Using the spin of an open shell in a 2-RDM bound: 7 electrons in 6 orbitals of CH₂=CHCH₂···H···CH₂OH with H1 1.32 Å from C2 and 1.32 Å from C10

The reacting complex CH₂=CHCH₂···H···CH₂OH, with H1 1.32 Å from C2 and 1.32 Å from C10, in a straight line. Bond lengths in Å: C2–C3 1.49. We keep 7 electrons in 6 atom-centred combinations of ROHF/6-31G orbitals of the doublet, and freeze the other 34. They are 1 = sp(C2→C3), 2 = sp(C3→C2), 3 = s(H1), 4 = sp(C2), 5 = sp(C10), 6 = p(O).

H = Σ h_pq E_pq + ½ Σ (pq|rs)(E_pq E_rs − δ_qr E_ps), where E_pq = a_p†a_q + b_p†b_q, and a and b annihilate up and down electrons. Our bounds are for this finite model, defined by these rounded integrals, with h_pq = h_qp, (pq|rs) = (qp|rs) = (rs|pq) and all others zero. Repulsion integrals under 2 were replaced by their mean field. All energies are in millihartree.
h11 = −2362, h22 = −1996, h33 = −2284, h44 = −2309, h55 = −2121, h66 = −2244, h12 = −490, h13 = −32, h14 = −130, h16 = −3, h23 = −22, h24 = −33, h25 = −3, h26 = 3, h34 = −308, h35 = −320, h36 = −8, h45 = −11, h46 = −1, h56 = 75
(11|11) = 793, (11|22) = 501, (11|33) = 356, (11|44) = 602, (11|55) = 212, (11|66) = 148, (22|22) = 821, (22|33) = 254, (22|44) = 367, (22|55) = 175, (22|66) = 122, (33|33) = 893, (33|44) = 439, (33|55) = 448, (33|66) = 231, (44|44) = 656, (44|55) = 242, (44|66) = 165, (55|55) = 691, (55|66) = 324, (66|66) = 772
(12|12) = 13, (13|13) = 3, (14|14) = 62, (24|24) = 5, (34|34) = 11, (35|35) = 11, (45|45) = 2, (56|56) = 3
(11|12) = 16, (11|13) = 7, (11|14) = 19, (11|15) = 5, (11|16) = −2, (11|23) = −3, (11|24) = 4, (11|34) = −23, (11|35) = −3, (11|45) = 17, (11|46) = 3, (11|56) = 2, (22|12) = 15, (22|13) = 7, (22|14) = 11, (22|15) = 3, (22|23) = −6, (22|24) = −19, (22|34) = −8, (22|45) = 4, (33|13) = −14, (33|14) = 32, (33|24) = 13, (33|34) = 8, (33|35) = 9, (33|45) = 10, (33|56) = 5, (44|12) = −5, (44|13) = 3, (44|14) = 26, (44|15) = 2, (44|23) = −2, (44|24) = 15, (44|34) = −9, (44|35) = −5, (44|45) = 19, (44|46) = 3, (44|56) = 2, (55|13) = −8, (55|14) = 12, (55|24) = 6, (55|25) = −3, (55|34) = −4, (55|35) = −8, (55|45) = 20, (55|56) = 8, (66|13) = −5, (66|14) = 2, (66|24) = 3, (66|34) = 2, (66|35) = −7, (66|36) = −3, (66|45) = 2, (66|46) = 2
(12|14) = 4, (12|24) = −2, (13|14) = −6, (14|15) = 3, (14|34) = 6, (14|45) = 2, (34|45) = −2, (35|45) = −2

How cheaply can we narrow the window on the energy E of the lowest doublet, and how much comes from its spin alone? The variational 2-RDM (two-electron reduced density matrix) lower bound, or bootstrap, is a semidefinite program. Its unknowns are the one- and two-body moments (expectation values), and it minimizes ⟨H⟩ under conditions that the true state meets. The moments that it finds, the minimizer, need not be those of any state. They can be taken real, and averaged over spin rotations. For an open shell, averaging over rotations makes the program smaller but the bound weaker. We start with the sum rules ⟨N⟩ = 7, ⟨E_pq N⟩ = 7⟨E_pq⟩ and ⟨S²⟩ = ¾, and with ⟨O†O⟩ ≥ 0 for every O that removes two electrons (the P condition), adds two (Q) or moves one (G). Our plan from the start is to take the state with Sz = S in place of the average over rotations. In the first step we compare that with some cheap conditions, and then we set a target for the gap. At each later step we try further conditions, going on to larger ones, up to a limit, if none gains much. We shortlist them by their results, and from that list keep the cheapest that meets the target, or else the cheapest that gains at least nine tenths as much as the best.

For orbital 1, say, α1 = a1†a1, β1 = b1†b1, α1′ = 1 − α1, and S1 is its spin. A configuration lists the number of electrons in each orbital. The upper bound comes from a trial state, here the lowest doublet eigenvector, at −10834.166. Its main configurations, with their weights rounded down, are 111112 27.6%, 021112 10.0%, 201112 10.0%, 110212 7.6%, 110122 7.5%, 112102 4.4%. Numbers are computed in floating point unless they are called proved. Proved bounds are rounded outwards. Unproved energies and gains can be off by 1 in their last digit, as we round them so that they add up. Working uses the printed numbers, an expectation value given without working uses the unrounded moments, and a 0 may be a small number rounded.

Step 1. P, Q and G give −10838.748, which leaves a gap of 4.582. We show a few of the moments, rounded, in units of 10⁻⁴. We mostly pick ones that differ a lot from the trial state's, or that a test below depends on.
moment | meaning | trial state | minimizer
S1·S2 | spin correlation of sp(C2→C3) and sp(C3→C2) | −4311 | −4352
S1·S4 | spin correlation of sp(C2→C3) and sp(C2) | 135 | 238
S2·S4 | spin correlation of sp(C3→C2) and sp(C2) | −143 | −223
S2·S5 | spin correlation of sp(C3→C2) and sp(C10) | −41 | 9
S3·S4 | spin correlation of s(H1) and sp(C2) | −2478 | −2540
S3·S5 | spin correlation of s(H1) and sp(C10) | −2428 | −2510
E41² | a pair from sp(C2→C3) to sp(C2) | −41 | −116
Against the trial state, the minimizer changes the terms of H that move no electrons by −6.63. Among the others, it saves most on moving a pair from sp(C2→C3) to sp(C2) (−0.47), then an electron from sp(C2→C3) to sp(C2) (−0.31), then an electron from sp(C2→C3) to s(H1) (−0.16).

In this step we search separately for inequalities that involve the total spin, and reserve up to two numbered tests for them, even if other kinds of test promise more. To find the other numbered tests, we scan thousands of simple inequalities and equations at the minimizer, and pick a few that it breaks, favouring short ones with a large estimated gain.

(1) Let T = S1 + S2, the spin of sp(C2→C3) and sp(C3→C2), and R = S − T. They must couple to spin ½, so T·S = ½(S² + T² − R²) is 0 if T² = 0, and otherwise has these ranges: T² = ¾, −¼ to ¾; T² = 2, −½ to 1. So T² − T·S ≥ 0.
⟨T·R⟩ = ⟨S1·S3 + S1·S4 + S1·S5 + S1·S6 + S2·S3 + S2·S4 + S2·S5 + S2·S6⟩ = −86 + 238 + 17 + 8 + 91 + (−223) + 9 + (−6) = 48
With T·S = T² + T·R, ⟨T² − T·S⟩ = ⟨−T·R⟩ = −48, which is impossible. The trial state gives 24.2. Mixing in 48/72.2 ≈ 66% of the trial state would repair it, so alone it can close at most that much of the gap.

Erdahl's T2 condition is ⟨O†O + OO†⟩ ≥ 0 for any sum O of products of a creator followed by two annihilators. The three-body terms cancel. T2′ extends T2 by letting each of its two squares add its own single annihilators, on any of the same orbitals, to O.
(2) This tests the amplitude for moving an electron from sp(C3→C2) to sp(C10) with the T2′ operators u = a5†a1a2, v = α5′a1 and w = α5′a2, writing (u,v) for ⟨u†v + vu†⟩.
(u,u) = ⟨α1α2α5′ + α1′α2′α5⟩ = ⟨α5 + α1α2 − α1α5 − α2α5⟩ = 8
(v,v) = ⟨α1α5′ + α1′α5′⟩ = ⟨1 − α5⟩ = 4602
(w,w) = ⟨α2α5′ + α2′α5′⟩ = ⟨1 − α5⟩ = 4602
(u,v) = ⟨−a5†a2 + a5†a2α1⟩ = 184
(u,w) = ⟨a5†a1 − a5†a1α2⟩ = −178
(v,w) = 0
For O = 20u − v + w, (O,O) = 400(8) + 4602 + 4602 − 40(184) + 40(−178) − 2(0) = −2076, which is impossible. The trial state gives 3348.

T1 is like T2, but for products of three annihilators.
(3) This tests the amplitude for moving an electron from p(O) to sp(C10) with the T1 operators u = a3a4a5, v = a3a4a6 and w = a2a4a5.
(u,u) = ⟨α3α4α5 + α3′α4′α5′⟩ = ⟨1 − α3 − α4 − α5 + α3α4 + α3α5 + α4α5⟩ = 10000 − 4431 − 5358 − 5398 + 1012 + 1054 + 3118 = −3, which is already impossible
(v,v) = ⟨α3α4α6 + α3′α4′α6′⟩ = ⟨α6′ + α3α4 − α3α6′ − α4α6′⟩ = 177 + 1012 − 97 − 102 = 990
(w,w) = ⟨α2α4α5 + α2′α4′α5′⟩ = ⟨1 − α2 − α4 − α5 + α2α4 + α2α5 + α4α5⟩ = 10000 − 5006 − 5358 − 5398 + 2664 + 2673 + 3118 = 2693
(u,v) = ⟨−a5†a6 + a5†a6α3 + a5†a6α4⟩ = −(−852) + (−540) + (−434) = −122
(u,w) = ⟨−a3†a2 + a3†a2α4 + a3†a2α5⟩ = −85 + 119 + 85 = 119
(v,w) = ⟨a2†a5†a6a3⟩ = 14
For O = 17u + 2v − w, (O,O) = 289(−3) + 4(990) + 2693 + 68(−122) − 34(119) − 4(14) = −6612, which is impossible. The trial state gives 781.

Three sets in braces give the orbitals for each of O's three factors. Doublet or quartet limits O to that spin. We can ask that a few orbitals have a positive reduced density matrix, with only the electron numbers and spins that the other orbitals can complete. Its higher moments are new unknowns, shared with any other condition on those orbitals.
A condition's cost is its number of Lagrange multipliers: one for an equation or inequality, and r(r + 1)/2 for each spin block with r rows, which makes 2034 for P, Q and G. Its least eigenvalue is that of its matrix at the current minimizer, in the moments' units, with a row for each distinct product of operators. Its gain is the rise in the bound when we add it and solve again. A density matrix has a row for each allowed state. Higher moments are chosen to make the least eigenvalue as large as possible, even where kept conditions share them.
Instead of averaging over rotations, we can take the member |ψ⟩ of the multiplet with Sz = S. Its up and down moments are then separate unknowns, the sum rules say that N↑ − 4, N↓ − 3 and S₊ = Σ a_p†b_p annihilate it, and each block has one change in Sz instead of one spin.
To search for good orbitals for a type of condition, we estimate the gains of many choices, solve with up to three of the most promising, and list the best. Other candidates may just take the orbitals of a numbered test. In all we solve with 14 conditions, and list 10.
condition | cost | least eigenvalue | gain
(1) alone | 1 | – | 0.234
(3) alone | 1 | – | 0.437
(3) with any coefficients | 6 | −23 | 0.467
(2) with any coefficients | 6 | −6.2 | 0.079
density matrix of {3,4,5} | 104 | −2.9 | 0.733
density matrix of {1,2,5} | 104 | −2.3 | 0.356
T1 on {1}{2,4,5}{1,3,4,5} | 174 | −31 | 1.372
density matrices of {1,2,4}, {1,2,5} and {3,4,5} | 312 | −3.0 | 1.820
doublet T2 on {1,3,4,5}†{1,2}{1,3,5} | 990 | −36 | 1.584
P, Q and G for Sz = S | 5772 | – | 3.491
Taking Sz = S gains most in this table, but we put a low cap on the others' cost. Adding all of T1 instead would gain 3.828 at a cost of 2695. As planned, we take Sz = S from now on, and the gap falls to 1.091. We set a target of 0.07.

Step 2. The unit is now 10⁻⁵.
moment | meaning | trial state | minimizer
α1 − β1 | spin density of sp(C2→C3) | 1692 | 1445
α2 − β2 | spin density of sp(C3→C2) | −1446 | −1202
S1·S5 | spin correlation of sp(C2→C3) and sp(C10) | 345 | 18
S2·S5 | spin correlation of sp(C3→C2) and sp(C10) | −410 | −91
E41² | a pair from sp(C2→C3) to sp(C2) | −408 | −909

(4) In a doublet, the spins of s(H1) and sp(C2) are correlated equally along every axis, since 3 S3z S4z − S3·S4 has spin 2, which can't couple ½ to ½.
⟨3 S3z S4z − S3·S4⟩ = ⟨½ α3α4 − ½ β3α4 − ½ α3β4 + a3†b4†b3a4 + ½ β3β4⟩ = ½(20174) − ½(41218) − ½(12385) + 16614 + ½(158) = −21.5, which is impossible.

Braces limit O to some orbitals. Spin-resolved P, Q and G count only the part of O|ψ⟩ whose spin equals its Sz = M ≥ 0. With O′ = [S₊, O] and O″ = [S₊, O′], its squared norm is ⟨O†O⟩ − ⟨O′†O′⟩/(2M + 2) + ⟨O″†O″⟩/(2(2M + 2)(2M + 3)). The quadrupole sum rules say that all two-body operators of spin 2 have zero expectation in a doublet.
We solve with 14 conditions, and list 9.
condition | cost | least eigenvalue | gain
T1 on {1,2,4} | 92 | −37 | 0.038
T2 on {1,2} | 116 | 48 | 0.000
quadrupole sum rules | 120 | – | 0.068
density matrix of {1,2,4} | 218 | – | 0.272
spin-resolved P | 786 | −85 | 0.055
spin-resolved Q | 786 | −92 | 0.052
T2′ on {2,3,4,5}†{2}{1,4} | 1262 | −42 | 0.101
T2 on {1,2,3,4,5}†{2}{1,2,4} | 1370 | −62 | 0.228
spin-resolved G | 3294 | −104 | 0.271
We keep the density matrix of {1,2,4}, and the gap falls to 0.819.

Step 3.
moment | meaning | trial state | minimizer
α2 − β2 | spin density of sp(C3→C2) | −1446 | −1334
α5 − β5 | spin density of sp(C10) | 52267 | 52107
S1·S5 | spin correlation of sp(C2→C3) and sp(C10) | 345 | −91
S2·S5 | spin correlation of sp(C3→C2) and sp(C10) | −410 | −16
E41² | a pair from sp(C2→C3) to sp(C2) | −408 | −794

(5) In a doublet, the spins of sp(C2→C3) and sp(C3→C2) are correlated equally along every axis, since S1·S2 − 3 S1z S2z has spin 2, which can't couple ½ to ½.
⟨S1·S2 − 3 S1z S2z⟩ = ⟨−½ α1α2 + ½ β1α2 + ½ α1β2 − a1†b2†b1a2 − ½ β1β2⟩ = −½(195) + ½(28120) + ½(29600) − 28759 − ½(32) = −12.5, which is impossible.

We solve with 13 conditions, and list 9.
condition | cost | least eigenvalue | gain
quadrupole sum rules | 120 | – | 0.094
density matrix of {3,4,5} | 218 | – | 0.184
T2 on {1,2,3,4,5,6}†{1}{2} | 384 | −23 | 0.012
T1 on {1,2,3,4} | 620 | −54 | 0.204
spin-resolved P | 786 | −54 | 0.045
spin-resolved Q | 786 | −63 | 0.060
T2′ on {2,3,4,5,6}†{2}{1,2} | 1086 | −40 | 0.048
T2 on {3,4,5} | 1422 | −14 | 0.007
spin-resolved G | 3294 | −79 | 0.248
The last addition has raised the gain of the quadrupole sum rules from 0.068 to 0.094. We keep spin-resolved G, and the gap falls to 0.571.

Step 4. The unit is now 10⁻⁴.
moment | meaning | trial state | minimizer
α1 − β1 | spin density of sp(C2→C3) | 169 | 148
α2 − β2 | spin density of sp(C3→C2) | −145 | −121
S1·S5 | spin correlation of sp(C2→C3) and sp(C10) | 35 | −3
S2·S5 | spin correlation of sp(C3→C2) and sp(C10) | −41 | −7
E41² | a pair from sp(C2→C3) to sp(C2) | −41 | −72
Against the trial state, the minimizer changes the terms of H that move no electrons by −0.66. Among the others, it saves most on moving a pair from sp(C2→C3) to sp(C2) (−0.20), then an electron from p(O) to sp(C10) (−0.09).

(6) In a doublet, the spins of sp(C3→C2) and sp(C2) are correlated equally along every axis, since S2·S4 − 3 S2z S4z has spin 2, which can't couple ½ to ½.
⟨S2·S4 − 3 S2z S4z⟩ = ⟨−½ α2α4 + ½ β2α4 + ½ α2β4 − a2†b4†b2a4 − ½ β2β4⟩ = −½(3983) + ½(4156) + ½(1407) − 111 − ½(1375) = −8.5, which is impossible.

We solve with 13 conditions, and list 8.
condition | cost | least eigenvalue | gain
quadrupole sum rules | 120 | – | 0.063
density matrix of {1,3,4} | 218 | – | 0.059
T1 on {1,2,3,4} | 620 | −3.8 | 0.164
spin-resolved P | 786 | −1.5 | 0.011
spin-resolved Q | 786 | −0.89 | 0.014
T2′ on {2,3,4,5}†{2}{1,4} | 1262 | −4.0 | 0.059
T2 on {1,2,3,4,5}†{2}{1,2,4} | 1370 | −4.9 | 0.088
T2 on {1,2,3} | 1422 | 1.6 | 0.000
We keep T1 on {1,2,3,4}, and the gap falls to 0.407.

Step 5. The unit is now 10⁻⁵.
moment | meaning | trial state | minimizer
α1 − β1 | spin density of sp(C2→C3) | 1692 | 1573
α2 − β2 | spin density of sp(C3→C2) | −1446 | −1303
S1·S5 | spin correlation of sp(C2→C3) and sp(C10) | 345 | 139
S2·S5 | spin correlation of sp(C3→C2) and sp(C10) | −410 | −219
E41² | a pair from sp(C2→C3) to sp(C2) | −408 | −554

(7) In a doublet, the spins of sp(C2) and sp(C10) are correlated equally along every axis, since S4·S5 − 3 S4z S5z has spin 2, which can't couple ½ to ½.
⟨S4·S5 − 3 S4z S5z⟩ = ⟨−½ α4α5 + ½ β4α5 + ½ α4β5 − a4†b5†b4a5 − ½ β4β5⟩ = −½(60581) + ½(22805) + ½(23789) − (−7851) − ½(1753) = −19, which is impossible.

We solve with 18 conditions, and list 11.
condition | cost | least eigenvalue | gain
T2 on {1,2} | 116 | 61 | 0.000
quadrupole sum rules | 120 | – | 0.048
density matrix of {3,4,5} | 218 | – | 0.048
T1 on {1,3,4,5} | 620 | −14 | 0.022
spin-resolved Q | 786 | −12 | 0.016
spin-resolved P | 786 | −7.4 | 0.005
T2 on {1,2,3,4,5}†{2}{1,2,4} | 1370 | −21 | 0.029
T2 on {1,2,3} | 1422 | 23 | 0.000
T2′ on {3,4,5} | 1896 | −0.93 | 0.000
T1 on {1,2,3,4,5} | 2660 | −47 | 0.233
T2 on {1,3,4,5,6}†{1,2}{1,2,4} | 3320 | −29 | 0.045
We keep T1 on {1,2,3,4,5}, and the gap falls to 0.174.

Step 6.
moment | meaning | trial state | minimizer
α1 − β1 | spin density of sp(C2→C3) | 1692 | 1765
α2 − β2 | spin density of sp(C3→C2) | −1446 | −1507
S1·S4 | spin correlation of sp(C2→C3) and sp(C2) | 1348 | 1420
S2·S4 | spin correlation of sp(C3→C2) and sp(C2) | −1432 | −1511
E56 | an electron from p(O) to sp(C10) | −17035 | −17102

(8) In a doublet, the spins of s(H1) and sp(C10) are correlated equally along every axis, since 3 S3z S5z − S3·S5 has spin 2, which can't couple ½ to ½.
⟨3 S3z S5z − S3·S5⟩ = ⟨½ α3α5 − ½ β3α5 − ½ α3β5 + a3†b5†b3a5 + ½ β3β5⟩ = ½(19777) − ½(40935) − ½(12825) + 16193 + ½(1583) = −7, which is impossible.

We solve with 10 conditions, and list 8.
condition | cost | least eigenvalue | gain
T2 on {1,2} | 116 | 54 | 0.000
quadrupole sum rules | 120 | – | 0.030
density matrix of {1,2,3} | 218 | – | 0.001
spin-resolved Q | 786 | −5.0 | 0.008
spin-resolved P | 786 | −7.1 | 0.004
T2 on {1,3,4,5} | 8432 | −6.9 | 0.011
all of T1 | 8610 | −22 | 0.105
T2′ on {1,3,4,5}†{2,3,4}{2,3,4,5} | 9530 | −15 | 0.037
We keep all of T1, and the gap falls to 0.069.

That meets the target. All three spin-resolved conditions and the quadrupole sum rules, in place of our additions, would leave 0.727. Leaving out each addition in turn would lose 0.000, 0.015, 0.000, 0.000 and 0.105. So T1 on {1,2,3,4,5}, the costliest that the target can spare, could now be dropped, which would save 2660 and leave a gap of 0.069. For comparison, P, Q and G for Sz = S would leave 0.084 with all of T1 at a cost of 8610, or 0.004 with all of T2′ at a cost of 109632.

For the conditions that we kept, the Lagrange multipliers write H as a constant plus terms with nonnegative expectation values (a sum-of-squares certificate, too long to print). Rounding them and the trial state, checking in exact arithmetic and rounding the result outwards proves −10834.235 ≤ E ≤ −10834.166.
Evaluating the certificate in the trial state shows where the remaining gap is, rounded so as to add up: 0.004 in Q, 0.002 in G, 0.001 in the density matrix of {1,2,4}, 0.033 in spin-resolved G and 0.029 in all of T1. The other conditions have under 0.001 each.